Building Bazley's bound for ¹A₁, ³B₂ and ³B₁ in two electrons on charges 3/2, 3/2, 3/2, 3/2 and 1 (trigonal bipyramid, R = 1.5 bohr)

Two electrons move in the continuum around fixed point charges: X(1) and X(2) are the poles of a trigonal bipyramid with every edge R, and X(3), X(4) and X(5) go round its equator, where R = 1.5. In atomic units Ĥ = h₁ + h₂ + 1/r₁₂, with h = −∇²/2 − (3/2)/r_X(1) − (3/2)/r_X(2) − (3/2)/r_X(3) − (3/2)/r_X(4) − 1/r_X(5). Energies omit the Coulomb energy among the centres, 4·(3/2)/1.5 + 5·(9/4)/1.5 + (9/4)/2.449 ≈ 12.419. The point group is C2v, with X(1) at (0, 1.22, 0.06), X(3) at (0.75, 0, −0.37) and X(5) at (0, 0, 0.93) and the others placed by symmetry. In each of the sectors ¹A₁ (totally symmetric), ³B₂ (transforming like y) and ³B₁ (transforming like x), the levels are E₀ ≤ E₁ ≤ …, with each multiplet counted once. Which configurations carry the lower bound on E₀?

Bounds are rounded outwards (lower ones down, upper ones up). Gaps and percentages come from the printed numbers.

The states of h below −1.31 are counted by the eigenvalues above 1 of its Birman–Schwinger kernel. Expanding that in 1425 Sturmians, with a bound on the rest, shows that eigenvalue number 27 is at most 0.96, so there are only 26: 11×a₁ + 6×b₂ + 6×b₁ + 3×a₂. Gaussian orbitals |i⟩ approximate those, and 2×b₂ + 2×a₁ + a₂ + b₁ more, marked °, allow for correlation. Bounds on their residuals prove h ≥ Σ eᵢ|i⟩⟨i| − 1.31(1 − P), where P projects on all 32. These are the main ones used below, with their radius about the centre of charge, their mean inverse distance from each kind of centre (which shows where they sit) and their e:

orbital | √⟨r²⟩ | ⟨1/r_X(1)⟩ | ⟨1/r_X(3)⟩ | ⟨1/r_X(5)⟩ | e
1a₁ | 1.01 | 0.83 | 1.11 | 0.89 | −5.418
1b₂ | 1.38 | 1.13 | 0.71 | 0.69 | −4.216
1b₁ | 1.25 | 0.64 | 1.25 | 0.67 | −4.022
2a₁ | 1.35 | 0.69 | 0.85 | 1.11 | −3.721
3a₁ | 1.6 | 1.01 | 0.69 | 0.80 | −3.232
4a₁ | 2.1 | 0.53 | 0.61 | 0.58 | −2.565
1a₂ | 1.9 | 0.60 | 0.61 | 0.53 | −2.417
2b₂ | 2.0 | 0.60 | 0.56 | 0.59 | −2.379
5a₁ | 1.9 | 0.51 | 0.67 | 0.66 | −2.357
2b₁ | 1.9 | 0.51 | 0.65 | 0.66 | −2.346
3b₂ | 2.7 | 0.52 | 0.44 | 0.44 | −2.030
3b₁ | 2.6 | 0.42 | 0.56 | 0.42 | −2.004
9a₁ | 3.3 | 0.36 | 0.42 | 0.42 | −1.499
12a₁° | 2.6 | 0.55 | 0.80 | 0.76 | −0.693

Without repulsion a configuration has its bare energy, the sum of its e. A state with an electron outside P is only known to lie above −5.418 − 1.31 = −6.728, a ceiling on every bound from these orbitals. Bazley's projection restores part of the repulsion: by Cauchy–Schwarz, 1/r₁₂ is at least the operator that is (Q r₁₂ Q)⁻¹ on a set Q of configurations and 0 elsewhere, so that replacement lowers every level. A bound is set either by an eigenvalue of the matrix inside Q or by something left outside. Q starts from the lowest configuration. Each later step adds the lowest one outside if that holds the bound down, and otherwise the one that gains most at that step. The first few give a certificate: with their bare energies D on a diagonal and a rounded matrix M ≥ Q r₁₂ Q, completing squares in D + M⁻¹ − x leaves as many negative ones as there are eigenvalues below x. That is done with the exact M⁻¹ and shown rounded, without terms under 0.0005, and rounding M and x can leave it a little below the table's row for the same configurations. The conclusions use each table's last row, and not these short certificates.

¹A₁ has 13·14/2 (a₁⊗a₁) + 8·9/2 (b₂⊗b₂) + 7·8/2 (b₁⊗b₁) + 4·5/2 (a₂⊗a₂) = 165 configurations. From above, 256 correlated Gaussians give −9.9330, which leaves 0.9030 to recover from bare (1a₁)².

added to Q | its bare energy | bound set by | E₀ ≥ | recovered
(1a₁)² | −5.418 − 5.418 = −10.836 | Q's matrix | −10.075 | 84.3%
1a₁ 4a₁ | −5.418 − 2.565 = −7.983 | Q's matrix | −10.056 | 86.4%
(1b₂)² | −4.216 − 4.216 = −8.432 | Q's matrix | −10.040 | 88.2%
(1b₁)² | −4.022 − 4.022 = −8.044 | Q's matrix | −10.027 | 89.6%
(2a₁)² | −3.721 − 3.721 = −7.442 | Q's matrix | −10.018 | 90.6%
1a₁ 3a₁ | −5.418 − 3.232 = −8.650 | Q's matrix | −10.013 | 91.1%
1a₁ 12a₁° | −5.418 − 0.693 = −6.111 | Q's matrix | −10.009 | 91.6%
all 165 |  | Q's matrix | −9.976 | 95.2%

For the first three, with x = −10.041:

rows of M | rows of M⁻¹, to four decimals | diagonal of D + M⁻¹ − x
1.315  −0.293  −0.245 | 0.8060  0.1109  0.1120 | 0.0110
−0.293  2.107  0.022 | 0.1109  0.4899  0.0094 | 2.5479
−0.245  0.022  1.742 | 0.1120  0.0094  0.5897 | 2.1987

The quadratic form is about 2.548(v₂ + 0.044v₁ + 0.004v₃)² + 2.199(v₃ + 0.051v₁)² + 0.0005v₁². Outside Q nothing is below 1a₁ 2a₁ at −9.139, so E₀ ≥ −10.041, against the table's −10.040.

³B₂ has 13·8 (a₁⊗b₂) + 7·4 (b₁⊗a₂) = 132 configurations. From above, 256 correlated Gaussians give −9.0274, which leaves 0.6066 to recover from bare 1a₁ 1b₂.

added to Q | its bare energy | bound set by | E₀ ≥ | recovered
1a₁ 1b₂ | −5.418 − 4.216 = −9.634 | Q's matrix | −9.088 | 90.0%
1b₂ 3a₁ | −4.216 − 3.232 = −7.448 | Q's matrix | −9.073 | 92.5%
1a₁ 3b₂ | −5.418 − 2.030 = −7.448 | Q's matrix | −9.067 | 93.5%
1b₂ 4a₁ | −4.216 − 2.565 = −6.781 | Q's matrix | −9.064 | 94.0%
1b₁ 1a₂ | −4.022 − 2.417 = −6.439 | Q's matrix | −9.061 | 94.5%
3a₁ 3b₂ | −3.232 − 2.030 = −5.262 | Q's matrix | −9.060 | 94.6%
2a₁ 2b₂ | −3.721 − 2.379 = −6.100 | Q's matrix | −9.058 | 95.0%
all 132 |  | Q's matrix | −9.046 | 96.9%

For the first three, with x = −9.068:

rows of M | rows of M⁻¹, to four decimals | diagonal of D + M⁻¹ − x
1.832  −0.388  −0.257 | 0.5726  0.0931  0.0503 | 0.0066
−0.388  2.317  0.127 | 0.0931  0.4479  −0.0122 | 2.0679
−0.257  0.127  2.691 | 0.0503  −0.0122  0.3770 | 1.9970

The quadratic form is about 2.068(v₂ + 0.045v₁ − 0.006v₃)² + 1.997(v₃ + 0.025v₁)² + 0.0011v₁². Outside Q nothing is below 1b₂ 2a₁ at −7.937, so E₀ ≥ −9.068, against the table's −9.067.

³B₁ has 13·7 (a₁⊗b₁) + 8·4 (b₂⊗a₂) = 123 configurations. From above, 256 correlated Gaussians give −8.7907, which leaves 0.6493 to recover from bare 1a₁ 1b₁.

added to Q | its bare energy | bound set by | E₀ ≥ | recovered
1a₁ 1b₁ | −5.418 − 4.022 = −9.440 | Q's matrix | −8.855 | 90.1%
1b₁ 4a₁ | −4.022 − 2.565 = −6.587 | Q's matrix | −8.841 | 92.3%
1a₁ 3b₁ | −5.418 − 2.004 = −7.422 | Q's matrix | −8.836 | 93.0%
1b₂ 1a₂ | −4.216 − 2.417 = −6.633 | Q's matrix | −8.833 | 93.5%
1b₁ 12a₁° | −4.022 − 0.693 = −4.715 | Q's matrix | −8.830 | 93.9%
1b₁ 9a₁ | −4.022 − 1.499 = −5.521 | Q's matrix | −8.826 | 94.6%
1b₁ 5a₁ | −4.022 − 2.357 = −6.379 | Q's matrix | −8.824 | 94.9%
all 123 |  | Q's matrix | −8.812 | 96.7%

For the first three, with x = −8.837:

rows of M | rows of M⁻¹, to four decimals | diagonal of D + M⁻¹ − x
1.708  −0.332  −0.244 | 0.6084  0.0809  0.0502 | 0.0054
−0.332  2.359  0.220 | 0.0809  0.4380  −0.0294 | 2.6880
−0.244  0.220  2.604 | 0.0502  −0.0294  0.3912 | 1.8062

The quadratic form is about 2.688(v₂ + 0.030v₁ − 0.011v₃)² + 1.806(v₃ + 0.028v₁)² + 0.0015v₁². Outside Q nothing is below 1a₁ 2b₁ at −7.764, so E₀ ≥ −8.837, against the table's −8.836.

Taking out of the full Q every configuration with an orbital of one symmetry lowers the bounds by:

orbitals | ¹A₁ | ³B₂ | ³B₁
a₁ | 0.860 (to bare (1a₁)²) | 0.588 (to bare 1a₁ 1b₂) | 0.628 (to bare 1a₁ 1b₁)
b₁ | 0.020 | 0.004 | 0.628 (to bare 1a₁ 1b₁)
b₂ | 0.021 | 0.588 (to bare 1a₁ 1b₂) | 0.005
a₂ | 0.002 | 0.004 | 0.005

The full bounds took 26 s. In the vector that attains each (uncertified), the slack comes from the projected repulsion and from replacing h by e. Those two parts reach from the unrounded bound up to that vector's own true energy, and so need not add up to the gap to the Gaussians' upper bound. That gap is also given relative to the ionization energy (the ion's ground energy, from a separate trial function, less this level's upper bound: −5.416 + 9.933 = 4.517 for ¹A₁, −5.416 + 9.027 = 3.611 for ³B₂, −5.416 + 8.790 = 3.374 for ³B₁).

sector | leading weights | true − projected repulsion | ⟨h₁ + h₂⟩ − bare | gap
¹A₁ | (1a₁)² 0.985, (1b₂)² 0.0034, 1a₁ 4a₁ 0.0030 | 0.8700 − 0.8216 = 0.0484 | 0.0047 | 0.0430 (0.95%)
³B₂ | 1a₁ 1b₂ 0.995, 1b₂ 3a₁ 0.0027, 1a₁ 3b₂ 0.00081 | 0.5906 − 0.5765 = 0.0141 | 0.0061 | 0.0186 (0.52%)
³B₁ | 1a₁ 1b₁ 0.996, 1b₁ 4a₁ 0.0014, 1a₁ 3b₁ 0.00097 | 0.6380 − 0.6181 = 0.0199 | 0.0037 | 0.0213 (0.63%)